Testing twelve moments of five fermion modes

The c are fermion operators, and n = c†c. Does any state have these means?
  (a) ⟨n₁⟩ = 0.56, ⟨n₂⟩ = 0.4, ⟨n₃⟩ = 0.52, ⟨n₅⟩ = 0.6, ⟨n₁n₂⟩ = 0.1, ⟨n₁n₅⟩ = 0.36, ⟨n₃n₄⟩ = 0.14, ⟨c†₂c₅⟩ = −0.16, ⟨n₁c†₂c₅⟩ = −0.2, ⟨c†₁c†₃c₄c₂⟩ = −0.3, ⟨c†₁c†₃c₅c₄⟩ = −0.08, ⟨c†₁c†₄c₅c₃⟩ = −0.18
  (b) ⟨n₁⟩ = 0.5, ⟨n₂⟩ = 0.55, ⟨n₃⟩ = 1, ⟨n₅⟩ = 0.5, ⟨n₁n₂⟩ = 0.35, ⟨n₁n₅⟩ = 0.15, ⟨n₃n₄⟩ = 0.2, ⟨c†₂c₅⟩ = 0.2, ⟨n₁c†₂c₅⟩ = −0.05, ⟨c†₁c†₃c₄c₂⟩ = −0.05, ⟨c†₁c†₃c₅c₄⟩ = 0.25, ⟨c†₁c†₄c₅c₃⟩ = −0.45
  (c) ⟨n₁⟩ = 0.86, ⟨n₂⟩ = 0.2, ⟨n₃⟩ = 0.08, ⟨n₅⟩ = 0.4, ⟨n₁n₂⟩ = 0.16, ⟨n₁n₅⟩ = 0, ⟨n₃n₄⟩ = 0.04, ⟨c†₂c₅⟩ = −0.1, ⟨n₁c†₂c₅⟩ = 0, ⟨c†₁c†₃c₄c₂⟩ = 0, ⟨c†₁c†₃c₅c₄⟩ = 0.12, ⟨c†₁c†₄c₅c₃⟩ = −0.1
  (d) ⟨n₁⟩ = 0.78, ⟨n₂⟩ = 0.62, ⟨n₃⟩ = 0.3, ⟨n₅⟩ = 0.4, ⟨n₁n₂⟩ = 0.42, ⟨n₁n₅⟩ = 0.2, ⟨n₃n₄⟩ = 0.22, ⟨c†₂c₅⟩ = −0.26, ⟨n₁c†₂c₅⟩ = −0.24, ⟨c†₁c†₃c₄c₂⟩ = 0, ⟨c†₁c†₃c₅c₄⟩ = 0.12, ⟨c†₁c†₄c₅c₃⟩ = 0

(a) For A = x₁·c†₁c₂ + x₂·c†₁c₅ + x₃·c†₄c₃ + x₄·c†₅c₁ with real x, every state has ⟨A†A⟩ = xᵀMx ≥ 0 (the G condition). Here Mᵢⱼ is the real part of ⟨Oᵢ†Oⱼ⟩, for the operators O in A. The given means are real, so the adjoint of each operator has the same mean:
  M₁₁ = ⟨n₂⟩ − ⟨n₁n₂⟩; M₁₂ = ⟨c†₂c₅⟩ − ⟨n₁c†₂c₅⟩; M₁₃ = ⟨c†₁c†₃c₄c₂⟩; M₁₄ = 0
  M₂₂ = ⟨n₅⟩ − ⟨n₁n₅⟩; M₂₃ = −⟨c†₁c†₃c₅c₄⟩; M₂₄ = 0
  M₃₃ = ⟨n₃⟩ − ⟨n₃n₄⟩; M₃₄ = −⟨c†₁c†₄c₅c₃⟩
  M₄₄ = ⟨n₁⟩ − ⟨n₁n₅⟩
With the given numbers, M = [[0.3, 0.04, −0.3, 0], [0.04, 0.24, 0.08, 0], [−0.3, 0.08, 0.38, 0.18], [0, 0, 0.18, 0.2]]. No principal 2 × 2 minor is negative. Completing squares,
  50xᵀMx = (1/10)(9x₃ + 10x₄)² + (1/3)(x₁ + 6x₂ + 2x₃)² + (1/132)(44x₁ − 47x₃)² − (1577/220)x₃².

The squared forms are independent, so a negative coefficient makes xᵀMx negative for some x, and no state has these means. For example, A = c†₁c₂ + c†₄c₃ − c†₅c₁ demands ⟨n₁⟩ + ⟨n₂⟩ + ⟨n₃⟩ − ⟨n₁n₂⟩ − ⟨n₁n₅⟩ − ⟨n₃n₄⟩ + 2⟨c†₁c†₃c₄c₂⟩ + 2⟨c†₁c†₄c₅c₃⟩ ≥ 0, but 0.56 + 0.4 + 0.52 − 0.1 − 0.36 − 0.14 + 2·(−0.3) + 2·(−0.18) = −0.08.

(b) With the given numbers, M = [[0.2, 0.25, −0.05, 0], [0.25, 0.35, −0.25, 0], [−0.05, −0.25, 0.8, 0.45], [0, 0, 0.45, 0.35]]. Completing squares,
  20xᵀMx = (1/7)(9x₃ + 7x₄)² + (1/4)(4x₁ + 5x₂ − x₃)² + (3/4)(x₂ − 5x₃)² − (102/7)x₃².

No state has these means: A = c†₁c₂ − c†₁c₅ − c†₄c₃ + c†₅c₁ demands ⟨n₁⟩ + ⟨n₂⟩ + ⟨n₃⟩ + ⟨n₅⟩ − 2⟨c†₂c₅⟩ − ⟨n₁n₂⟩ − 2⟨n₁n₅⟩ − ⟨n₃n₄⟩ + 2⟨n₁c†₂c₅⟩ − 2⟨c†₁c†₃c₄c₂⟩ − 2⟨c†₁c†₃c₅c₄⟩ + 2⟨c†₁c†₄c₅c₃⟩ ≥ 0, but 0.5 + 0.55 + 1 + 0.5 − 2·0.2 − 0.35 − 2·0.15 − 0.2 + 2·(−0.05) − 2·(−0.05) − 2·0.25 + 2·(−0.45) = −0.1.

(c) With the given numbers, M = [[0.04, −0.1, 0, 0], [−0.1, 0.4, −0.12, 0], [0, −0.12, 0.04, 0.1], [0, 0, 0.1, 0.86]]. Completing squares,
  50xᵀMx = (1/2)(2x₁ − 5x₂)² + (3/10)(5x₂ − 4x₃)² + (1/43)(5x₃ + 43x₄)² − (727/215)x₃².

No state has these means: A = c†₁c₂ + c†₁c₅ + 2c†₄c₃ demands ⟨n₂⟩ + 4⟨n₃⟩ + ⟨n₅⟩ + 2⟨c†₂c₅⟩ − ⟨n₁n₂⟩ − ⟨n₁n₅⟩ − 4⟨n₃n₄⟩ − 2⟨n₁c†₂c₅⟩ + 4⟨c†₁c†₃c₄c₂⟩ − 4⟨c†₁c†₃c₅c₄⟩ ≥ 0, but 0.2 + 4·0.08 + 0.4 + 2·(−0.1) − 0.16 − 4·0.04 − 4·0.12 = −0.08.

(d) With the given numbers, M = [[0.2, −0.02, 0, 0], [−0.02, 0.2, −0.12, 0], [0, −0.12, 0.08, 0], [0, 0, 0, 0.58]]. Completing squares,
  50xᵀMx = 29x₄² + (−3x₂ + 2x₃)² + (−x₁ + x₂)² + 9x₁².

No square has a negative coefficient, which proves nothing by itself. But the means are those of −2|11100⟩ + 4|11010⟩ + |11001⟩ + 3|10110⟩ + 3|10011⟩ + |01110⟩ + 3|01011⟩ − |00111⟩ (created in the order of the modes), of squared norm 50.